The transverse-field Ising model on an 8-site fragment of the square lattice, at Γ = 1

With Pauli matrices on 8 sites, H = C − Γ Σ Xᵢ and C = Σ J ZᵢZⱼ over 9 bonds:
J = 2 on 1–2, 4–5
J = 1 on 2–3, 2–6, 3–4, 4–8, 6–7, 7–8
J = −1 on 3–7
Bound the lowest energy E₀.

Bounds are rounded outwards (lower ones down, upper ones up), and the values g(b) are rounded down before they are summed. Errors come from the printed bounds.

C is least, −9, in 2 configurations, such as {2,4,7} down, which frustrates 3–7. So −9 − 8×1 = −17 ≤ E₀ ≤ −9. Give each site half of its bonds' energy, of size at most ½Σ|J|. Xᵢ anticommutes with that, so E₀ ≥ −4×√(1² + 1²) − 2×√(1² + 1.5²) − 2×√(1² + 2²) ≥ −13.735.

No off-diagonal element is positive, so E₀ ≥ min Hψ/ψ over configurations, for any ψ > 0 (Barta). Take ψ = r^(C/2) with r = 0.68. If flipping site i raises C by 2bᵢ, then Hψ/ψ = Σ g(bᵢ) with g(b) = −b/2 − 0.68ᵇ, which is at least −2.214 at b = 4, −1.815 at 3, −1.463 at 2, −1.18 at 1, −1 at 0, −0.971 at −1, −1.163 at −2, −1.681 at −3, −2.677 at −4. The worst configuration at each value of C:
C | configurations | down spins of the worst | Hψ/ψ
−9 | 2 | {2,4,7} | 2g(4) + 4g(2) + 2g(1) ≥ −12.64
−7 | 18 | {2,4} | 2g(4) + g(3) + 2g(2) + 2g(0) + g(−1) ≥ −12.14
−5 | 16 | {1,3,5,6} | g(4) + 4g(2) + g(1) + g(−1) + g(−2) ≥ −11.38
−3 | 48 | {1,2,4,6} | g(4) + g(3) + g(2) + g(1) + 2g(0) + 2g(−2) ≥ −10.998
−1 | 44 | {2,7} | g(4) + 2g(2) + g(1) + g(0) + g(−1) + g(−2) + g(−4) ≥ −12.131
1 | 44 | {2} | g(4) + g(2) + g(1) + g(0) + g(−1) + 2g(−2) + g(−4) ≥ −11.831
3 | 48 | {1,2,3,4,6} | 2g(2) + 2g(0) + g(−1) + g(−2) + g(−3) + g(−4) ≥ −11.418
5 | 16 | {6} | g(2) + g(1) + g(−1) + 4g(−2) + g(−4) ≥ −10.943
7 | 18 | {7} | g(1) + 2g(0) + 2g(−2) + g(−3) + 2g(−4) ≥ −12.541
9 | 2 | {} | 2g(−1) + 4g(−2) + 2g(−4) ≥ −11.948
So Barta's bound is E₀ ≥ −12.64.

The eigenvector certifies −11.40889 ≤ E₀ ≤ −11.40888. It has mean X ≈ 0.63, and weight ≈ 0.33 on the 2 minima of C. Optimized Barta and Rayleigh bounds, with sizes counted after symmetry, and errors from that upper end relative to the 2.40888 that it gains below −9:
  log ψ ∝ C (1 parameter): −12.627 (51%) and −11.222 (7.8%)
  a weight per bond (5 parameters): −12.402 (41%) and −11.253 (6.5%)
  + ZᵢZⱼ at distance 2 (11 parameters): −11.649 (10%) and −11.372 (1.5%)
  + all ZᵢZⱼ (16 parameters): −11.572 (6.8%) and −11.398 (0.45%)
  + any function of each bᵢ (19 parameters): −11.479 (2.9%) and −11.4037 (0.22%)
Minimizing ⟨H⟩ subject only to ⟨O†O⟩ ≥ 0 needs no enumeration. It gives −11.774 (15%; 53 moments) with O spanned by 1 and single Paulis, −11.774 (15%; 91 moments) with bond ZZ too and −11.441 (1.3%; 415 moments, 0.1 s) with all bond strings.

The two simple lower bounds at other fields, each retuned, with wC shared out among the sites and the rest bounded by C's minimum:
Γ | w | anticommutation ≥ | r | Barta ≥ | E₀ ≤
0.25 | 0.25 | −10.19 | 0.462 | −9.47 | −9.14
3 | 1 | −26.57 | 0.8526 | −26.01 | −25.23
10 | 1 | −80.82 | 0.9514 | −80.64 | −80.37